Building the Kantorovich potential of four electrons on 8 sites of a Lieb lattice

A finite lattice model has four electrons, at most one per site. The sites are A (1,0), B (2,0), C (3,0), D (1,1), E (0,2), F (1,2), G (2,2), H (1,3):

    A B C
    D
  E F G
    H

The Coulomb pair energy 60/r is rounded to w = 60, 42, 30, 27, 21, 20, 19, 17 at squared distances r² = 1, 2, 4, 5, 8, 9, 10, 13. The mean occupations are ρ = A 0.5, B 0.5, C 0.3, D 0.7, E 0.4, F 0.7, G 0.6, H 0.3. A plan is a mixture of configurations (lists of occupied sites) with these means, and V is the least mean repulsion of any plan. No quantum state with these occupations has less.

The pair energies are
   B  C  D  E  F  G  H
A 60 30 60 27 30 27 20
B    60 42 21 27 30 19
C       27 17 21 27 17
D          42 60 42 30
E             60 30 42
F                60 60
G                   42

Given any potential u on the sites, call a configuration's repulsion minus its sum of u its net energy. If c is the lowest of the 70 net energies, averaging gives V ≥ c + Σ u_i ρ_i. Start from the Hartree potential Σ_{j≠i} w_ij ρ_j, rounded: u = A 135, B 128, C 107, D 152, E 131, F 155, G 133, H 130. The lowest is ACEH, with c = 153 − 135 − 107 − 131 − 130 = −350, so V ≥ −350 + 549.7 = 199.7.

If every lowest configuration has at most k electrons in a set S, but ρ(S) > k, raising u on S by δ gains δ(ρ(S) − k), until a fuller configuration ties. Each step scans many sets for an S with a large gain. It lists the configurations that are lowest, then one that ties with them soonest and its present net energy.
1. S = DEF has ρ = 1.8 but gets 1 from ACEH. BDEH has 2 there, at 196 − 128 − 152 − 131 − 130 = −345, so δ = 5. Now u = (135, 128, 107, 157, 136, 160, 133, 130), c = −355, V ≥ 203.7.
2. S = ABDFG has ρ = 3 but gets at most 2 from ACEH, BDEH, CDEH. BDEG has 3 there, at 207 − 128 − 157 − 136 − 133 = −347, so δ = 8. Now u = (143, 136, 107, 165, 136, 168, 141, 130), c = −371, V ≥ 211.7.
3. S = DF has ρ = 1.4 but gets 1 from BDEG, BDEH. BDFH has 2 there, at 238 − 136 − 165 − 168 − 130 = −361, so δ = 10. Now u = (143, 136, 107, 175, 136, 178, 141, 130), c = −381, V ≥ 215.7.
4. S = ADFG has ρ = 2.5 but gets at most 2 from BDEG, BDEH, BDFH. ACDF has 3 there, at 228 − 143 − 107 − 175 − 178 = −375, so δ = 6. Now u = (149, 136, 107, 181, 136, 184, 147, 130), c = −393, V ≥ 218.7.
5. S = ADEFGH has ρ = 3.2 but gets 3 from ACDF, BDEG, BDFH. ADGH has 4 there, at 221 − 149 − 181 − 147 − 130 = −386, so δ = 7. Now u = (156, 136, 107, 188, 143, 191, 154, 137), c = −414, V ≥ 220.1.
6. S = FG has ρ = 1.3 but gets 1 from ACDF, ADGH, BDEG, BDFH. ACFG has 2 there, at 195 − 156 − 107 − 191 − 154 = −413, so δ = 1. Now u = (156, 136, 107, 188, 143, 192, 155, 137), c = −415, V ≥ 220.4.
7. S = EF has ρ = 1.1 but gets at most 1 from ACDF, ACFG, ADGH, BDEG, BDFH. ACEF has 2 there, at 185 − 156 − 107 − 143 − 192 = −413, so δ = 2. Now u = (156, 136, 107, 188, 145, 194, 155, 137), c = −417, V ≥ 220.6.
8. S = ADEFGH has ρ = 3.2 but gets 3 from ACDF, ACEF, ACFG, BDEG, BDFH. ADEG has 4 there, at 228 − 156 − 188 − 145 − 155 = −416, so δ = 1. Now u = (157, 136, 107, 189, 146, 195, 156, 138), c = −420, V ≥ 220.8.

The lowest configurations can now be mixed into ρ, and such a plan attains the bound:
probability | configuration | repulsion | sum of u
0.3 | BDFH | 42 + 27 + 19 + 60 + 30 + 60 = 238 | 658
0.2 | ACFG | 30 + 30 + 27 + 21 + 27 + 60 = 195 | 615
0.2 | BDEG | 42 + 21 + 30 + 42 + 42 + 30 = 207 | 627
0.1 | ACDF | 30 + 60 + 30 + 27 + 21 + 60 = 228 | 648
0.1 | ADEG | 60 + 27 + 27 + 42 + 42 + 30 = 228 | 648
0.1 | AEFG | 27 + 30 + 27 + 60 + 30 + 60 = 234 | 654
Hence V = 0.3·238 + 0.2·195 + 0.2·207 + 0.1·228 + 0.1·228 + 0.1·234 = 220.8, which is 53.91 below the mean field, Σ_{i<j} w_ij ρ_i ρ_j = 274.71. Relative to that 53.91, the gap was 39% initially, 17% after step 2, 3.9% after step 4, 0.74% after step 6 and 0.37% after step 7.

An error in the potential leaves the bound valid, at this price:
change | a lowest configuration | change in c | change in Σ u_i ρ_i | loss
u_D + 5 | ACDF | −5 | 3.5 | 1.5
u_D − 5 | ACEF | 0 | −3.5 | 3.5
u_G + 5 | ACFG | −5 | 3 | 2
u_G − 5 | ACDF | 0 | −3 | 3
u_B + 5 | BDEG | −5 | 2.5 | 2.5
u_B − 5 | ACDF | 0 | −2.5 | 2.5
u_C + 5 | ACDF | −5 | 1.5 | 3.5
u_C − 5 | ADEG | 0 | −1.5 | 1.5